Proving the ground-state spin of two spin-1 ions joined by a ligand at 95° as the hopping varies

The cluster has six orbitals and eight electrons, with model parameters in eV:
- ions A and B: orbitals d₁ and d₂ at ε = −4.8; U = 4, J = 0.6
- ligand L: orbitals x and y at ε = −6; U = 4, J = 1.2
Each atom has Σ εᵢnᵢ + U Σ nᵢ↑nᵢ↓, plus Kanamori's (U − 5J/2)nᵢnⱼ − 2J Sᵢ·Sⱼ + J(c†ᵢ↑c†ᵢ↓cⱼ↓cⱼ↑ + h.c.) for each pair of its orbitals. The hopping −t Σσ (c†ᵢσ cⱼσ + h.c.) has t = 0.88 for A(d₁)–L(x); t = −0.88 for B(d₁)–L(x); t = 0.81 for A(d₁)–L(y) and B(d₁)–L(y).

Let H(λ) be this Hamiltonian with every hopping multiplied by λ. E(S) is the finite model's lowest energy with eight electrons and total spin S. Which spin is lowest at each point of 1.2 ≤ λ ≤ 2.4?

Lower bounds are rounded down, intervals where the spin is proved are rounded inwards, and those that contain a crossing outwards. Percentages come from the printed intervals.

Values on a grid prove nothing in between, but each E is a minimum of functions linear in λ, and so is concave. It therefore lies above the chord through any two lower bounds, between their points, and below the straight line ⟨H(λ)⟩ of any one trial state, whose slope is that state's hopping energy per unit λ. The lower bounds below come from verified Cholesky factorizations (the numbers of multiplets are 105 for S = 0, 105 for S = 1 and 15 for S = 2; 0.2 s in all), and the lines from the lowest state at each point, rounded upwards.

λ | E(0) ≥ | line above E(0) | E(1) ≥ | line above E(1) | E(2) ≥ | line above E(2)
1.2 | −28.2339 | −26.0027 − 1.8592λ | −28.2504 | −25.985 − 1.8877λ | −28.2802 | −25.9589 − 1.9343λ
1.5 | −28.8125 | −25.8285 − 1.9892λ | −28.8378 | −25.8095 − 2.0188λ | −28.8812 | −25.7873 − 2.0625λ
1.65 | −29.1322 | −22.6539 − 3.9261λ | −29.1899 | −24.2174 − 3.0136λ | −29.1941 | −25.7155 − 2.1081λ
1.7 | −29.3291 | −22.6172 − 3.9481λ | −29.3410 | −24.1878 − 3.0312λ | −29.2999 | −25.6934 − 2.1213λ
1.713 | −29.3804 | −22.6078 − 3.9536λ | −29.3805 | −24.1803 − 3.0356λ | −29.3275 | −25.6878 − 2.1246λ
2.4 | −32.1795 | −22.1582 − 4.1755λ | −31.5312 | −23.831 − 3.2083λ | −30.8323 | −25.4556 − 2.2402λ

The lines above E(2) from λ = 1.2 and 1.5 meet at λ ≈ 1.3385, at a height of −28.5480. The nearest rival chord, under E(1), is at −28.5216 there and clears both ends too, so S = 2 on that whole interval. Between λ = 1.65 and 1.7, the chord under E(1) minus the line −25.7155 − 2.1081λ above E(2) goes from 0.003965 to −0.04173, which gives S = 2 from 1.65 up to 1.65433. Between λ = 1.7 and 1.65, the chord under E(2) minus the line −24.1878 − 3.0312λ above E(1) goes from 0.04094 to −0.00482, which gives S = 1 from 1.7 down to 1.656. The points were chosen one at a time, each near the middle of a long stretch that was still open. Using every interval's chords and the lines from its two ends, they decide this much:

point added | proved | share of the range left open
1.2 and 2.4 | S = 2 on (1.2, 1.23); S = 0 on (1.96, 2.4) | 61%
1.5 | S = 2 on (1.2, 1.54); S = 0 on (1.86, 2.4) | 27%
1.7 | S = 2 on (1.2, 1.595); S = 1 on (1.674, 1.711); S = 0 on (1.715, 2.4) | 6.9%
1.65 | S = 2 on (1.2, 1.6543); S = 1 on (1.6548, 1.7112); S = 0 on (1.7147, 2.4) | 0.33%
1.713 | S = 2 on (1.2, 1.65433); S = 1 on (1.65475, 1.71287); S = 0 on (1.71323, 2.4) | 0.065%

The quintet and the triplet cross somewhere in 1.65433 ≤ λ ≤ 1.65475. At λ = 1.65 their lines' slopes are −2.1081 and −3.0136, so raising λ favours the triplet. The triplet and the singlet cross somewhere in 1.71287 ≤ λ ≤ 1.71323. At λ = 1.713 their lines' slopes are −3.0356 and −3.9536, so raising λ favours the singlet.